33 particles with the Coulomb repulsion 1/r in a periodic 2D cell

33 identical classical particles lie in a periodic cell of area 33, which is a 60° rhombus. They and their images interact by v(r) = 1/r, in a uniform neutralizing background. Enclose e₀, the least value of the energy per particle e.

Bounds, including those on the frustration, are rounded outwards (lower ones down, upper ones up) after allowing for numerical error, which can move even a round value. Gaps come from the printed bounds.

The edges are 6.173, 6.173, and the wave exp(2πik·x) with indices (n₁ n₂) has k² = q/28.579, where q = n₁² + n₂² − n₁n₂. Take Ewald's split v = s + w with s = erfc(√π r)/r, and let a hat denote the Fourier transform. Then e = b + ½ Σ s(r) + ½ Σ m ŵ(k). The first sum is over a particle's partners and images, averaged over particles, and the second over k ≠ 0, with m = |Σ exp(2πik·x)|²/1089. The constant is b = [−ŝ(0) − w(0)]/2 = −2. Both sums are nonnegative, so e₀ ≥ −2.0001.

A Bravais lattice fits if its reciprocal basis has integer indices with determinant ±33. The best found are:
basis | q | first three r (partners) | ½ Σ s | ½ Σ m ŵ | e, at most
(3 −3) (4 7) | 27, 37 | 0.972 (2), 1.138 (4), 1.784 (4) | 0.022904 | 0.022904 | −1.95419
(6 3) (1 6) | 27, 31 | 0.972 (2), 1.042 (2), 1.309 (2) | 0.02481 | 0.02481 | −1.95038
(1 5) (7 2) | 21, 39 | 0.857 (2), 1.168 (2), 1.412 (2) | 0.0403 | 0.0403 | −1.9194
(5 2) (1 7) | 19, 43 | 0.815 (2), 1.227 (2), 1.461 (2) | 0.0523 | 0.0523 | −1.8954
The best of 304 numerical descents is lower by 0.00083. A particle's nearest partners average 0.18 at 0.95, 0.18 at 0.97, 1.45 at 0.98–1.02, 0.73 at 1.04, 1.09 at 1.06–1.08 and 0.91 at 1.11–1.13, and its verified energy gives e₀ ≤ −1.95502.

Following Delsarte and Yudin, move a function g(x) = Σ g_k cos(2πk·x)/33 from the first sum to the second. Both stay nonnegative if g lies below s summed over images and g_k ≥ −ŵ(k), and the bound rises by [g₀ − g(0)]/2. Linear programs find g, and Taylor bounds on boxes prove the inequality. Gaps are relative to the 0.0450 between b and the upper bound. Unused waves have g_k = 0, so their ½ Σ m ŵ is dropped, which is listed for the best trial on the same scale. The relaxed (dual) optimum can give an unused wave an impossible m ≤ −0.002, and the first with k² < 5.5 is named.
q up to | waves | lower bound | gap | dropped | violated | seconds
9 | 36 | −1.9943 | 87% | 49% | m(4 2) = −0.23 | 0.2
19 | 72 | −1.9840 | 64% | 48% | m(5 4) = −0.24 | 0.1
31 | 120 | −1.9740 | 42% | 5.7% | m(7 6) = −0.11 | 0.2
64 | 240 | −1.96009 | 11% | under 0.1% | m(9 7) = −0.084 | 0.2
93 | 348 | −1.95977 | 11% | under 0.1% | m(11 8) = −0.023 | 0.5
144 | 516 | −1.95974 | 10% | under 0.1% | m(14 7) = −0.12 | 0.6
So −1.95974 ≤ e₀ ≤ −1.95502.

Some waves of the best certificate, with m averaged over those related by symmetry (uncertified; 0 means zero within the solvers' tolerance):
indices | number | q | k | ŵ | ŵ + g_k | m, relaxed | m, trial
(1 1) | 6 | 1 | 0.187 | 3.42 | 3.46 | 0 | 3×10⁻⁶
(2 1) | 6 | 3 | 0.324 | 1.29 | 1.30 | 0 | 2×10⁻⁵
(2 2) | 6 | 4 | 0.374 | 0.931 | 0.942 | 0 | 4×10⁻⁵
(3 3) | 6 | 9 | 0.561 | 0.284 | 0.271 | 0 | 0.0001
(4 2) | 6 | 12 | 0.648 | 0.161 | 0.141 | 0 | 4×10⁻⁵
(4 3) | 12 | 13 | 0.674 | 0.135 | 0.113 | 0 | 7×10⁻⁵
(4 4) | 6 | 16 | 0.748 | 0.0811 | 0.0592 | 0 | 0.00054
(5 3) | 12 | 19 | 0.815 | 0.0502 | 0.0290 | 0 | 0.00076
(5 4) | 12 | 21 | 0.857 | 0.0369 | 0.0177 | 0 | 0.0024
(5 5) | 6 | 25 | 0.935 | 0.0204 | 0.0044 | 0 | 0.0026
(6 3) | 6 | 27 | 0.972 | 0.0153 | 0.0016 | 0 | 0.024
(6 4) | 12 | 28 | 0.990 | 0.0132 | 0.00063 | 0 | 0.036
(6 5) | 12 | 31 | 1.041 | 0.00868 | 0 | 0.27 | 0.28
(6 6) | 6 | 36 | 1.122 | 0.00437 | 0 | 0.37 | 0.066
(7 4) | 12 | 37 | 1.138 | 0.00382 | 0 | 0.047 | 0.0058
(7 5) | 12 | 39 | 1.168 | 0.00292 | 0.00025 | 0 | 0.054
(7 6) | 12 | 43 | 1.227 | 0.00172 | 0.00073 | 0 | 0.046
(8 4) | 6 | 48 | 1.296 | 0.000895 | 0.0017 | 0 | 0.0056
(7 7) | 6 | 49 | 1.309 | 0.000787 | 0.0018 | 0 | 0.035
(8 5) | 12 | 49 | 1.309 | 0.000787 | 0.0020 | 0 | 0.0020
Over all waves, and from unrounded values, the trial's ½ Σ (ŵ + g_k) m is 51% of the gap, with 5% from (5 4), and its pairs' s − g is the rest.

The infinite triangular crystal has e = −1.960516. This cell provably frustrates it, by between 0.00077 and 0.0055 per particle.